Certifying the spin gap of s-indacene in the Pariser–Parr–Pople model

The molecule is C₁₂H₈, with the SMILES C1=CC2=CC3=CC=CC3=CC2=C1. Its 12 carbons, numbered in that order, have one π orbital each, and the 14 bonds are 1–2–…–12, 1–12, 3–11 and 5–9. The Hamiltonian is H = −Σ tᵢⱼhᵢⱼ + U Σ nᵢ↑nᵢ↓ + Σ Vᵢⱼ(nᵢ − 1)(nⱼ − 1), where hᵢⱼ = Σσ (c†ᵢσ cⱼσ + h.c.) hops along a bond. The hopping tᵢⱼ is 2.2 eV on 3–11 and 5–9, and 2.4 eV on the other bonds, with U = 11.13 eV. The geometry is idealized as flat, with bonds of 1.4 Å and regular rings. The last sum has each pair of atoms once. At r Å apart, Vᵢⱼ is the Mataga–Nishimoto form U/(1 + Ur/14.4) rounded to 0.01 eV, which at the shortest distances gives 5.35 eV at 1.40 Å, 4.05 eV at 2.265 Å and 3.87 eV at 2.425 Å.

For 12 π electrons in this finite lattice model, E(S) is the lowest energy with total spin S. Which spin lies lowest, and by how much?

Bounds are rounded outwards (lower ones down, upper ones up). Gaps and ratios come from the rounded numbers.

The Hückel levels are −5.745, −4.723, −3.200, −2.710, −1.540, −1.376, 0, 2.005, 3.740, 3.899, 4.250 and 5.400 eV, so 12 free electrons close a shell below a gap of 1.376 eV. Atom by atom, the frontier orbitals are (0.44, 0.13, −0.37, 0, 0.37, −0.13, −0.44, −0.13, 0.37, 0, −0.37, 0.13) at −1.376 eV and (0, 0.41, 0, −0.41, 0, 0.41, 0, −0.41, 0, 0.41, 0, −0.41) at 0 eV. The odd ring on atoms 1, 2, 3, 11 and 12 puts the graph outside Lieb's theorem. The table has the first four of the seven possible spins.

S | multiplets | free electrons | E(S) ≤ (Lanczos vector)
0 | 226,512 | −38.59 | −23.106
1 | 382,239 | −37.21 | −22.607
2 | 196,625 | −33.67 | −19.811
3 | 44,044 | −27.22 | −15.923

The trial states suggest Δ = E(1) − E(0) ≈ 0.499 eV, but a positive lower bound on Δ needs a lower bound on E(1) above −23.106 eV. We minimize ⟨H⟩ over moments for which ⟨A†B⟩ is a positive semidefinite matrix, and verify the dual solution in interval arithmetic. The sector enters as ⟨A†Z⟩ = 0 for Z = Σnᵢ − 12 and the total Sᶻ − S and S⁺, which annihilate a multiplet's top state. Moments are averaged over the four permutations of the atoms that preserve H. Rung 0 draws A and B from 1, cᵢσ, nᵢ, nᵢ↑nᵢ↓, cᵢ↑cᵢ↓ and the spins Sᵢ, and each later rung adds a family, all together with adjoints, spin-rotated images and i ↔ j.

rung | added | moments | seconds | E(0) ≥ | E(1) ≥ | Δ ≥ | Δ ≤
0 | – | 147 and 261 | 0.3 | −38.193 | −37.123 | −14.017 | 15.586
1 | nᵢ↓cᵢ↑ on the 12 atoms | 202 and 371 | 0.3 | −27.956 | −26.932 | −3.826 | 5.349
2 | c†ᵢσ cⱼσ′ and cᵢσ cⱼσ′ on the 14 bonds | 496 and 1133 | 4.6 | −26.443 | −25.289 | −2.183 | 3.836
3 | Sᶻᵢcⱼ↑ + S⁻ᵢcⱼ↓ on the 14 bonds | 717 and 1575 | 7.4 | −25.225 | −24.399 | −1.293 | 2.618
4 | nᵢcⱼ↑ on the 14 bonds | 1084 and 2319 | 19 | −24.897 | −24.075 | −0.969 | 2.290
5 | c†ⱼ↓cᵢ↑cᵢ↓ on the 14 bonds | 1593 and 3337 | 43 | −24.724 | −23.919 | −0.813 | 2.117

No rung proves Δ > 0: the last leaves 1.312 eV between the bounds on E(1), which is 2.6 times the expected gap. The differences of each rung's two lower bounds, 1.024, 1.154, 0.826, 0.822 and 0.805 eV from rung 1 on, are only estimates. At rung 3, a rotation-invariant mixture with only ⟨S²⟩ ≥ 2 has 717 moments and gives E(1) ≥ −25.241 eV, a loss of 0.842 eV. Keeping Sᶻ = 1 but dropping the condition on S⁺ gives −24.402 eV, a loss of 0.003 eV.

Some uncertified moments at rung 5, beside the symmetry-averaged trial states', are:

moment | S = 0, optimum | S = 0, trial | S = 1, optimum | S = 1, trial
⟨Sᶻ₁⟩ | 0.000 | 0.000 | 0.032 | −0.079
⟨Sᶻ₂⟩ | 0.000 | 0.000 | 0.146 | 0.238
⟨Sᶻ₃⟩ | 0.000 | 0.000 | 0.041 | 0.011
⟨Sᶻ₄⟩ | 0.000 | 0.000 | 0.093 | 0.080
⟨h₁₂⟩ | 1.156 | 1.192 | 1.121 | 1.190
⟨h₂₃⟩ | 1.018 | 0.886 | 0.942 | 0.707
⟨h₃₄⟩ | 1.125 | 1.147 | 1.095 | 1.143
⟨h₃,₁₁⟩ | 0.772 | 0.898 | 0.817 | 1.020
electrons per orbital at −2.710 | 1.880 | 1.885 | 1.845 | 1.877
electrons per orbital at −1.540 | 1.728 | 1.621 | 1.413 | 1.043
electrons per orbital at −1.376 | 1.532 | 1.823 | 1.447 | 1.827
electrons per orbital at 0.000 | 0.628 | 0.439 | 0.964 | 0.994